A quantum dot of 20 unit cubes in three layers

Layer 1:
· · · ·
A B · ·
C D · ·

Layer 2:
· · · ·
E F G H
I J K L

Layer 3:
· M · ·
N O P Q
· R S T

Layers are stacked along z, with x to the right and y up the page. Bound the lowest eigenvalue λ of the continuum −∇² in the union of A to T, with ψ = 0 on its surface. How is the kinetic energy shared between the directions?

Bounds, including the ranges in percent, are rounded outwards (lower ones down, upper ones up). Gaps and those ranges come from the printed bounds.

Enlarging the dot lowers λ, so the enclosing 4×3×3 box gives λ ≥ π²(1/16 + 1/9 + 1/9) ≥ 2.810. The ball of the same volume 20, with a radius just under 1.6839, lies lower too (Faber–Krahn), so λ ≥ π²/1.6839² ≥ 3.480. Along a wall-to-wall chord of length ℓ, the kinetic energy is at least π²/ℓ² per unit probability. Summed over the axis-parallel chords through a point, 1/ℓ² is 1/16 + 1/9 + 1/9 = 41/144 in O; 1/9 + 1/9 + 1/9 = 1/3 in R; 1/16 + 1/9 + 1/4 = 61/144 in E, F and J; 1/16 + 1/4 + 1/4 = 9/16 in G, H, I, K, L, P and Q; 1/9 + 1/4 + 1/4 = 11/18 in A, B, D, S and T; 1/4 + 1/4 + 1/4 = 3/4 in C; and no less in M and N. So λ ≥ 41π²/144 ≥ 2.810.

A plane section, which costs at least its own lowest level (certified separately), can replace two of the chords. Each cube then pays for its section and for the chord normal to it.

normal | sections and their lower bounds | a cheapest cube | λ ≥
x | BDFJMOR 3.47; ACEIN 4.69; GKPS, HLQT 4.93 | F: 3.47 + π²/16 | 4.08
y | ABEFGHNOPQ 2.53; CDIJKLRST 3.16; M 19.73 | O: 2.53 + π²/9 | 3.62
z | EFGHIJKL 3.08; MNOPQRST 3.35; ABCD 4.93 | E: 3.08 + π²/9 | 4.17

The inscribed 3×2×2 box FGHJKLOPQRST gives λ ≤ 11π²/18 ≤ 6.032. A better trial state mixes the normalized ground states of three boxes, each extended by zero: u₁ on FGHJKLOPQRST (3×2×2, level 6.032), u₂ on ABCDEFIJ (2×2×2, level 7.403) and u₃ on ABEFNO (2×1×3, level 13.44). Where they overlap, (∫uᵢuⱼ, ∫∇uᵢ·∇uⱼ) is (0.0593, −0.207) for u₁u₂; (0.0907, 0.00696) for u₁u₃; (0.486, 2.94) for u₂u₃. These are rounded to the safe side, and ψ = 10u₁ + 3u₂ + u₃ has ∫ψ² ≥ 118.288 and ∫|∇ψ|² ≤ 688.6262, so λ ≤ 5.822.

Hersch's method gives each shared face its own number p, and adds p∫ψ² over that face to the energy on one side and −p∫ψ² on the other, which changes nothing in total. Each cube then separates into intervals with these Robin coefficients at their ends (∞ at walls), and λ is at least the lowest cube's level. The table gives each interval's two coefficients and its ground state, with rounded constants and coordinates measured within the cube, and adds up the exact levels, each rounded down.

cube | x ends: ground state | y | z | level ≥
A | (∞, −0.5): sin(1.17x) | (−0.1, ∞): sin(1.50(1−y)) | (∞, −0.4): sin(1.26z) | 1.35 + 2.26 + 1.59 = 5.20
B | (0.5, ∞): sin(1.84(1−x)) | (0, ∞): cos(πy/2) | (∞, −1.2): sinh(0.790z) | 3.37 + 2.46 − 0.63 = 5.20
C | (∞, −0.5): sin(1.17x) | (∞, 0.1): sin(1.63y) | (∞, −0.6): sin(1.05z) | 1.35 + 2.66 + 1.10 = 5.11
D | (0.5, ∞): sin(1.84(1−x)) | (∞, 0): sin(πy/2) | (∞, −1.2): sinh(0.790z) | 3.37 + 2.46 − 0.63 = 5.20
E | (∞, −0.8): sin(0.759x) | (0.4, ∞): sin(1.79(1−y)) | (0.4, 1.4): cos(1.19z − 0.32) | 0.57 + 3.20 + 1.41 = 5.18
F | (0.8, 0.6): cos(1.12x − 0.62) | (0.1, ∞): sin(1.63(1−y)) | (1.2, 0.3): cos(1.10z − 0.83) | 1.24 + 2.66 + 1.20 = 5.10
G | (−0.6, 0.9): sinh(0.467(1−x) + 0.58) | (0, ∞): cos(πy/2) | (∞, 0.2): sin(1.69z) | −0.22 + 2.46 + 2.85 = 5.09
H | (−0.9, ∞): sin(0.542(1−x)) | (0, ∞): cos(πy/2) | (∞, 0): sin(πz/2) | 0.29 + 2.46 + 2.46 = 5.21
I | (∞, −1): x | (∞, −0.4): sin(1.26y) | (0.6, ∞): sin(1.88(1−z)) | 1.59 + 3.53 = 5.12
J | (1, 0.5): cos(1.14x − 0.72) | (∞, −0.1): sin(1.50y) | (1.2, 0.7): cos(1.26z − 0.76) | 1.29 + 2.26 + 1.59 = 5.14
K | (−0.5, 0.9): sinh(0.210(1−x) + 0.24) | (∞, 0): sin(πy/2) | (∞, 0.1): sin(1.63z) | −0.05 + 2.46 + 2.66 = 5.07
L | (−0.9, ∞): sin(0.542(1−x)) | (∞, 0): sin(πy/2) | (∞, 0): sin(πz/2) | 0.29 + 2.46 + 2.46 = 5.21
M | (∞, ∞): sin(πx) | (−3.8, ∞): sinh(3.80(1−y)) | (∞, ∞): sin(πz) | 9.86 − 14.42 + 9.86 = 5.30
N | (∞, −1.9): sinh(1.80x) | (∞, ∞): sin(πy) | (−1.4, ∞): sinh(1.14(1−z)) | −3.24 + 9.86 − 1.31 = 5.31
O | (1.9, 0.2): sin(1.18x + 0.56) | (0.3, 3.8): sin(1.42(1−y) + 0.36) | (−0.3, ∞): sin(1.35(1−z)) | 1.39 + 2.01 + 1.82 = 5.22
P | (−0.2, 0.9): cos(0.648x + 0.30) | (0.1, ∞): sin(1.63(1−y)) | (−0.2, ∞): sin(1.43(1−z)) | 0.41 + 2.66 + 2.05 = 5.12
Q | (−0.9, ∞): sin(0.542(1−x)) | (0, ∞): cos(πy/2) | (0, ∞): cos(πz/2) | 0.29 + 2.46 + 2.46 = 5.21
R | (∞, 0): sin(πx/2) | (∞, −0.3): sin(1.35y) | (−0.7, ∞): sin(0.921(1−z)) | 2.46 + 1.82 + 0.84 = 5.12
S | (0, 0.9): cos(0.827x) | (∞, −0.1): sin(1.50y) | (−0.1, ∞): sin(1.50(1−z)) | 0.68 + 2.26 + 2.26 = 5.20
T | (−0.9, ∞): sin(0.542(1−x)) | (∞, 0): sin(πy/2) | (0, ∞): cos(πz/2) | 0.29 + 2.46 + 2.46 = 5.21

Hence λ ≥ 5.07, set by K, which beats the planes' 4.17. Subdividing tightens this. Each row below uses the optimal p on its grid for the lower bound, and Rayleigh–Ritz with piecewise triquadratic functions for the upper one. Graded parts grow as 1:3:5 from both ends.

parts per side | numbers p | functions | lower | upper | gap/upper | time
1 | 34 | 75 | 5.15 | 5.58 | 7.7% | 10 ms
2 equal | 376 | 903 | 5.30 | 5.52 | 4.0% | 70 ms
4 equal | 3424 | 8655 | 5.399 | 5.497 | 1.8% | 1.1 s
4 graded | 3424 | 8655 | 5.418 | 5.491 | 1.3% | 1.1 s
6 graded | 12024 | 30935 | 5.450 | 5.488 | 0.69% | 13 s

Let T be the ground state's kinetic energy along one axis. Multiplying that term by t is the same as dividing lengths along the axis by √t, and the new level is at most 5.488 + (t − 1)T.

axis | t | lower | upper | hence
x | 0.64 | 5.021 | 5.092 | T ≤ 1.30
x | 1.44 | 5.840 | 5.917 | T ≥ 0.800
y | 0.64 | 4.522 | 4.591 | T ≤ 2.69
y | 1.44 | 6.495 | 6.573 | T ≥ 2.28
z | 0.64 | 4.696 | 4.750 | T ≤ 2.20
z | 1.44 | 6.238 | 6.334 | T ≥ 1.70

With 5.450 ≤ λ ≤ 5.488, T is 14% to 24% of λ along x (the best trial state has 18.6%), 41% to 50% of λ along y (the best trial state has 45.1%) and 30% to 41% of λ along z (the best trial state has 36.3%).